Handy–Bessis bounds for the double well 0.5x⁸ − x⁴ − 6x²

A particle on the whole line has H = ½p² + V, with V = 0.5x⁸ − x⁴ − 6x² and ħ = m = 1. V has local minima of −8.92 at x ≈ ±1.29; a local maximum of 0 at x = 0. Bound the lowest level, E₀.

Bounds, including derived ones, are rounded outwards (lower ones down, upper ones up). Widths come from the printed numbers, and keep two significant digits.

The lowest state has no node, so μₜ = ∫xᵗψ dx are the moments of a positive measure. For a test function h, (H − E)h = R with
  R = −0.5h″ + (0.5x⁸ − x⁴ − 6x² − E)h.
At E = E₀, ∫Rψ dx = 0. Taking h = xᵗ for even t gives
  0.5μₜ₊₈ − μₜ₊₄ − 6μₜ₊₂ − Eμₜ − 0.5t(t − 1)μₜ₋₂ = 0
With μ₀ = 1, in terms of E, μ₂, μ₄ and μ₆,
  μ₈ = 2E + 12μ₂ + 2μ₄
  μ₁₀ = 2 + 2Eμ₂ + 12μ₄ + 2μ₆
  μ₁₂ = 4E + 36μ₂ + 4μ₄ + 2Eμ₄ + 12μ₆
  μ₁₄ = 4 + 24E + 144μ₂ + 4Eμ₂ + 78μ₄ + 4μ₆ + 2Eμ₆
  μ₁₆ = 24 + 8E + 4E² + 72μ₂ + 48Eμ₂ + 152μ₄ + 8Eμ₄ + 104μ₆

Their Hankel matrix must be positive. For instance,
  μ₄μ₈ − μ₆² = 2Eμ₄ + 12μ₂μ₄ + 2μ₄² − μ₆² ≥ 0
  μ₆μ₁₀ − μ₈² = −4E² − 48Eμ₂ − 8Eμ₄ + 2μ₆ − 144μ₂² − 48μ₂μ₄ + 2Eμ₂μ₆ − 4μ₄² + 12μ₄μ₆ + 2μ₆² ≥ 0
Where that fails, some h has R > 0, which the integral above forbids at E₀. At E = −5.5,
  h = x¹² − 30x¹⁰ + 330x⁸ − 1300x⁶ + 1600x⁴ + 270x² + 270
  h″ = 132x¹⁰ − 2700x⁸ + 18480x⁶ − 39000x⁴ + 19200x² + 540
  R = 0.5x²⁰ − 15x¹⁸ + 164x¹⁶ − 626x¹⁴ + 655.5x¹² − 776x¹⁰ + 9500x⁸ − 26260x⁶ + 26410x⁴ − 9735x² + 1215
R is positive, with minimum 34 at x ≈ ±1.23. As h > 0 too, the local energy E + R/h exceeds E, and E₀ > −5.5 (Barta).
At E = −3.6,
  h = x¹⁰ − 10x⁸ + 33x⁶ − 33x⁴ − 9x² − 0.8
  h″ = 90x⁸ − 560x⁶ + 990x⁴ − 396x² − 18
  R = 0.5x¹⁸ − 5x¹⁶ + 15.5x¹⁴ − 12.5x¹² + 26.1x¹⁰ − 246.4x⁸ + 605.8x⁶ − 559x⁴ + 170.4x² + 6.12
R is positive, with minimum 0.88 at x ≈ ±0.950. Here h changes sign at x ≈ ±1.76. Kept only where h < 0, so that hR < 0, the test function is a trial state of energy below E, so E₀ < −3.6.
The table has the best bounds found as more moments are used, each with an exactly checked h. Diagonalization guides the search for E. The interval's width is relative to the first excitation energy, E₁ − E₀ ≈ 0.0478.

moments up to | largest parity block | E₀ | width | seconds
x⁸ | 3 | ≥ −8.920 | — | 0.03
x¹⁰ | 3 | ≥ −8.920 | — | 0.03
x¹² | 4 | ≥ −8.799 | — | 0.03
x¹⁴ | 4 | [−6.603, 0.472] | 150 | 0.04
x¹⁶ | 5 | [−5.741, −1.622] | 86 | 0.03
x²⁰ | 6 | [−5.209, −3.937] | 27 | 0.05
x²⁴ | 7 | [−4.685, −4.413] | 5.7 | 0.05
x²⁸ | 8 | [−4.574, −4.513] | 1.3 | 0.06
x³² | 9 | [−4.565, −4.5500] | 0.31 | 0.07
x⁴⁰ | 11 | [−4.55350, −4.55286] | 0.013 | 0.1

Any positive factor may multiply both the measure and the test function, which changes the recursion. With moments up to x²⁸, and factors scaled to the diagonalized state's size:

factor | E₀ | width
exp(−0.08x²) | [−4.580, −4.522] | 1.2
exp(−0.2x²) | [−4.588, −4.526] | 1.3
exp(−0.5x²) | [−4.601, −4.541] | 1.3
exp(−0.03x⁴) | [−4.575, −4.533] | 0.88
exp(−0.06x⁴) | [−4.574, −4.539] | 0.73
exp(−0.16x⁴) | [−4.561, −4.5512] | 0.21

With the factor exp(−0.16x⁴),
  R = −0.5h″ + 0.64x³h′ + (0.5x⁸ − 0.2048x⁶ − x⁴ − 5.04x² − E)h
  0.5μₜ₊₈ − 0.2048μₜ₊₆ − μₜ₊₄ + 0.08(8t − 63)μₜ₊₂ − Eμₜ − 0.5t(t − 1)μₜ₋₂ = 0
At E = −5.2,
  h = x⁸ − 8x⁶ + 15x⁴ + 4.5x² + 3.3
  h′ = 8x⁷ − 48x⁵ + 60x³ + 9x
  h″ = 56x⁶ − 240x⁴ + 180x² + 9
  R = 0.5x¹⁶ − 4.2048x¹⁴ + 8.1384x¹² + 7.258x¹⁰ + 0.5284x⁸ − 111.97584x⁶ + 177.78x⁴ − 83.232x² + 12.66
R is positive, with minimum 0.56 at x ≈ ±0.586. Also h > 0, so E₀ > −5.2.
At E = −4.5,
  h = x¹⁴ − 6x¹² − 7x¹⁰ + 86x⁸ − 55x⁶ − 104x⁴ − 294x² − 57
  h′ = 14x¹³ − 72x¹¹ − 70x⁹ + 688x⁷ − 330x⁵ − 416x³ − 588x
  h″ = 182x¹² − 792x¹⁰ − 630x⁸ + 4816x⁶ − 1650x⁴ − 1248x² − 588
  R = 0.5x²² − 3.2048x²⁰ − 3.2712x¹⁸ + 54.3536x¹⁶ − 49.4528x¹⁴ − 254.256x¹² + 300.6792x¹⁰ + 903.7112x⁸ − 2091.9064x⁶ + 1519.44x⁴ − 411.72x² + 37.5
R is positive, with minimum 0.41 at x ≈ ±0.476. Here h changes sign at x ≈ ±1.92, so E₀ < −4.5.

moments up to | E₀ with this factor | width | seconds
x⁸ | ≥ −8.297 | — | 0.02
x¹⁰ | [−6.895, 0.264] | 150 | 0.03
x¹² | [−6.895, −2.444] | 93 | 0.03
x¹⁴ | [−6.691, −3.014] | 77 | 0.03
x¹⁶ | [−4.975, −3.014] | 41 | 0.03
x²⁰ | [−4.763, −4.470] | 6.1 | 0.05
x²⁴ | [−4.566, −4.509] | 1.2 | 0.06
x²⁸ | [−4.561, −4.5512] | 0.21 | 0.08
x³² | [−4.55323, −4.5518] | 0.030 | 0.1
x⁴⁰ | [−4.5530082, −4.552979] | 6.1×10⁻⁴ | 0.1

Let E* be the lowest level for odd states. With test functions x exp(−0.16x⁴) h,
  R = −0.5h″ + (0.64x³ − x⁻¹)h′ + (0.5x⁸ − 0.2048x⁶ − x⁴ − 4.4x² − E)h
  0.5μₜ₊₈ − 0.2048μₜ₊₆ − μₜ₊₄ + 0.08(8t − 55)μₜ₊₂ − Eμₜ − 0.5t(t + 1)μₜ₋₂ = 0
  μ₈ = (1250E + 5500μ₂ + 1250μ₄ + 256μ₆)/625
  μ₁₀ = (2343750 + 320000E + 1408000μ₂ + 781250Eμ₂ + 2757500μ₄ + 846786μ₆)/390625
At E = −4.58,
  h = x¹⁴ − 18x¹² + 116x¹⁰ − 300x⁸ + 217x⁶ − 60x⁴ + 580x² + 400
  h′ = 14x¹³ − 216x¹¹ + 1160x⁹ − 2400x⁷ + 1302x⁵ − 240x³ + 1160x
  h″ = 182x¹² − 2376x¹⁰ + 10440x⁸ − 16800x⁶ + 6510x⁴ − 720x² + 1160
  R = 0.5x²² − 9.2048x²⁰ + 60.6864x¹⁸ − 151.1968x¹⁶ − 0.52x¹⁴ + 270.1184x¹² + 1804.568x¹⁰ − 7734.304x⁸ + 11242.34x⁶ − 7041.4x⁴ + 1496.4x² + 92
R is positive, with minimum 7.9 at x ≈ ±1.32. Also h > 0, so E* > −4.58.
At E = −4.46,
  h = x¹² − 9.6x¹⁰ + 28x⁸ − 18x⁶ + 8x⁴ − 82.3x² − 49.2
  h′ = 12x¹¹ − 96x⁹ + 224x⁷ − 108x⁵ + 32x³ − 164.6x
  h″ = 132x¹⁰ − 864x⁸ + 1568x⁶ − 540x⁴ + 96x² − 164.6
  R = 0.5x²⁰ − 5.0048x¹⁸ + 14.96608x¹⁶ − 1.8544x¹⁴ − 35.0536x¹² − 125.4444x¹⁰ + 647.21504x⁸ − 1010.62384x⁶ + 719.656x⁴ − 230.578x² + 27.468
R is positive, with minimum 0.20 at x ≈ ±1.47. Here h changes sign at x ≈ ±1.92, so E* < −4.46.
Moments up to x⁴⁰ put E* in [−4.5051728, −4.505155], and E* − E₀ in [0.0478062, 0.0478532].